Weighted clusters for the spin-1/2 Heisenberg model on the triangular kagome lattice, J = (1, 0.8)

Spins 1/2 sit on the infinite triangular kagome lattice (a kagome lattice with a small triangle set into each triangle). Its 2D cell has nine sites (A1 to A3, B1 to B6), and B5(0,−1) is B5 shifted by (0,−1) cells. Each cell's 18 bonds form two symmetry classes:
class 1, J₁ = 1: A1–B1, A1–B3, A1–B5(0,−1), A1–B6(0,−1), A2–B1, A2–B2, A2–B4, A2–B5, A3–B2, A3–B3, A3–B4(−1,0), A3–B6(−1,0) (making a connected net)
class 2, J₂ = 0.8: B1–B2, B1–B3, B2–B3, B4–B5, B4–B6, B5–B6 (making triangles)
H = Σ J Sᵢ·Sⱼ counts each bond once, with ħ = 1. Bound the ground-state energy per site, e.

Bounds are rounded outwards (lower ones down, upper ones up). Unless stated otherwise, gaps and percentages come from the printed numbers.

Let c₁, c₂ be the means of ⟨S·S⟩ over each class. Then e = (4/3)c₁ + (8/15)c₂. Adding angular momenta shows 4c₁ ≥ −3/2 on a four-arm star (A1, B1, B3, B5(0,−1), B6(0,−1)) and 2c₁ + c₂ ≥ −3/4 on a triangle (A2, B1, B2). Multiplying by 1/15 and 8/15 and summing gives e ≥ −0.5000.

Any state bounds e from above. These repeat a unit along the given cell vectors, perhaps with commuting or disjoint gates on top, so that interval arithmetic can evaluate them on the infinite lattice.
optimized unit | repeated by | e ≤
nine unentangled spins | (1,0) (0,1) | −0.2375 + 10⁻⁶
nine spins with 18 commuting gates exp(−iθSᶻSᶻ), one a bond, in local axes | (1,0) (0,1) | −0.3567
one 15-site and one 12-site cluster | (1,0) (1,−3) | −0.4011
one 16-site and one 2-site cluster joined by two 4-site and one 3-site gate | (1,0) (1,−2) | −0.4075

For Anderson's cluster bound, spread one cell's total couplings, 12 for c₁ and 4.8 for c₂, over the matching terms in a cluster, to make an operator W. Averaged over its symmetry copies, ⟨W⟩ = 9e in the ground state, so e ≥ λ/9 for its lowest eigenvalue λ. The weights can be tuned, and other terms added with weights that cancel over equivalent places, since neither changes that average. These are six of 49 clusters tried with tuned weights, each the best trade-off of bound and simplicity in its size range, except II, picked as a weaker contrast:
I, A1 with its four neighbours: A1, B1, B3, B5(0,−1), B6(0,−1)
II, a class-2 triangle with its three neighbours: B1, B2, B3, A1, A2, A3
III, B1 with its four neighbours and three further sites: B1, B2, B3, A3, A1, A2, B4(−1,0), B6(−1,0)
IV, A1 with its four neighbours and six further sites: A1, B1, B3, B5(0,−1), B6(0,−1), B2, B4(0,−1), A2, A3, A2(0,−1), A3(1,−1)
V, A1 with its four neighbours and eight further sites: A1, B1, B3, B5(0,−1), B6(0,−1), B2, B4(0,−1), A2(0,−1), A2, A3, A3(1,−1), B2(0,−1), B1(0,−1)
VI, A1 with its four neighbours and nine further sites: A1, B1, B3, B5(0,−1), B6(0,−1), B2, B4(0,−1), A2(0,−1), A2, A3, A3(1,−1), B2(0,−1), B1(0,−1), B4(−1,0)

The table has certified lower bounds on e, with the number of free weights in brackets. The gap is from a row's best bound to the best trial state's energy, relative to that energy's magnitude, 0.4075.
cluster | sites | bonds by class | equal weights | tuned weights | added pair terms | added four-site terms | gap | seconds
I | 5 | 4+2 | −0.4667 | none free | none free | none free | 15% | <0.1
II | 6 | 6+3 | −0.5212 | none free | none free | none free | 28% | <0.1
III | 8 | 8+4 | −0.4909 | −0.4421 (5) | −0.4399 (7) | −0.4376 (25) | 7.4% | 0.2
IV | 11 | 12+6 | −0.4682 | −0.4369 (3) | −0.4335 (5) | −0.4298 (20) | 5.5% | 0.7
V | 13 | 14+7 | −0.4640 | −0.4329 (19) | −0.4299 (56) | not run | 5.5% | 13
VI | 14 | 15+7 | −0.4875 | −0.4327 (20) | −0.4299 (67) | not run | 5.5% | 11
On IV, tuned weights close 52% of the gap from −0.4682, added pair terms 5.6% and added four-site terms 6.1%. The 5 sites of I beat the 6 of II by 0.0545.

Number the sites of IV from 1 to 11. Each row's terms share its weight evenly.
for | terms | equal weight | mean in a ground state of that W | tuned weight
c₁ | 1–2, 1–3, 1–4, 1–5 | 4 | −0.313 | 8.3
c₁ | 2–8, 3–9, 4–10, 5–11 | 4 | −0.528 | 2.2
c₁ | 6–8, 6–9, 7–10, 7–11 | 4 | −0.387 | 1.5
c₂ | 2–3, 4–5 | 1.6 | 0.083 | 2.8
c₂ | 2–6, 3–6, 4–7, 5–7 | 3.2 | 0.176 | 2
Equal weights let c₁ be −0.528 on 2–8 but −0.313 on the equivalent 1–2. Tuning gives these two terms the weights 0.55 and 2.1, and both means become −0.258 in a mixture of the tuned W's lowest states. For total Sᶻ = 1/2, 3/2, 5/2, 7/2, 9/2, W's lowest levels are −3.9330, −3.8461, −3.2064, −2.2242, −1.1114, and no other sector goes below the least of them. With these rounded weights, interval Cholesky factorization proves W ≥ −3.9330, so e ≥ −0.4370. The table's −0.4369 comes from a separate certificate, with the weights tuned to seven decimals.

That optimum still tells apart operators that the lattice makes equivalent. Added terms equalize the sets (a) and (b) in turn.
set | added terms | mean just before its turn | weight
(a) | S·S on 1–8, 1–9, 1–10, 1–11 | −0.002 | 0.27
(a) | S·S on 8–9, 10–11 | −0.188 | −0.27
(b) | S·S on 1–6, 1–7 | 0.087 | 0.45
(b) | S·S on 2–9, 3–8, 4–11, 5–10 | 0.048 | −0.45
The five earlier weights are now 8.44, 2.09, 1.47, 2.61, 2.19. With this rounding, W ≥ −3.9015, so e ≥ −0.4335, a gain of 0.0035. With unrounded weights, the two steps bring 70% and 30% of the gain.

The best lower bound is the table's entry for IV with added four-site terms, whose certificate isn't printed. So −0.4298 ≤ e ≤ −0.4075, which is 0.1700 to 0.1923 below the unentangled state's −0.2375. Diagonalizing 18 sites with periods (1,0) (1,−2) gives an uncertified −0.4235.
uncertified mean | optimum of cluster IV | best trial state | difference × coefficient in e
c₁ | −0.2629 | −0.2489 | 0.0187
c₂ | −0.1486 | −0.1419 | 0.0036
The last column adds up to 0.0223, which is cluster IV's gap.

Retuning cluster V, without added terms, at other values of J₂ gives these bounds, beside its uncertified means:
J₂ | e ≥ | c₁ | c₂
0.2 | −0.4563 | −0.36 | 0.22
0.4 | −0.4274 | −0.36 | 0.21
0.6 | −0.4147 | −0.28 | −0.09
1 | −0.4632 | −0.22 | −0.25
1.2 | −0.4961 | −0.22 | −0.25
1.6 | −0.5622 | −0.22 | −0.25
Used as a trial state at another J₂, the original ground state has energy e + ((2/3)c₂)(J₂ − 0.8), which can't be below that row's bound. Since e ≤ −0.4075, J₂ = 1.6 gives c₂ ≥ (−0.5622 + 0.4075)/(8/15) ≥ −0.291 and J₂ = 0.6 gives c₂ ≤ (−0.4147 + 0.4075)/(−2/15) ≤ 0.054.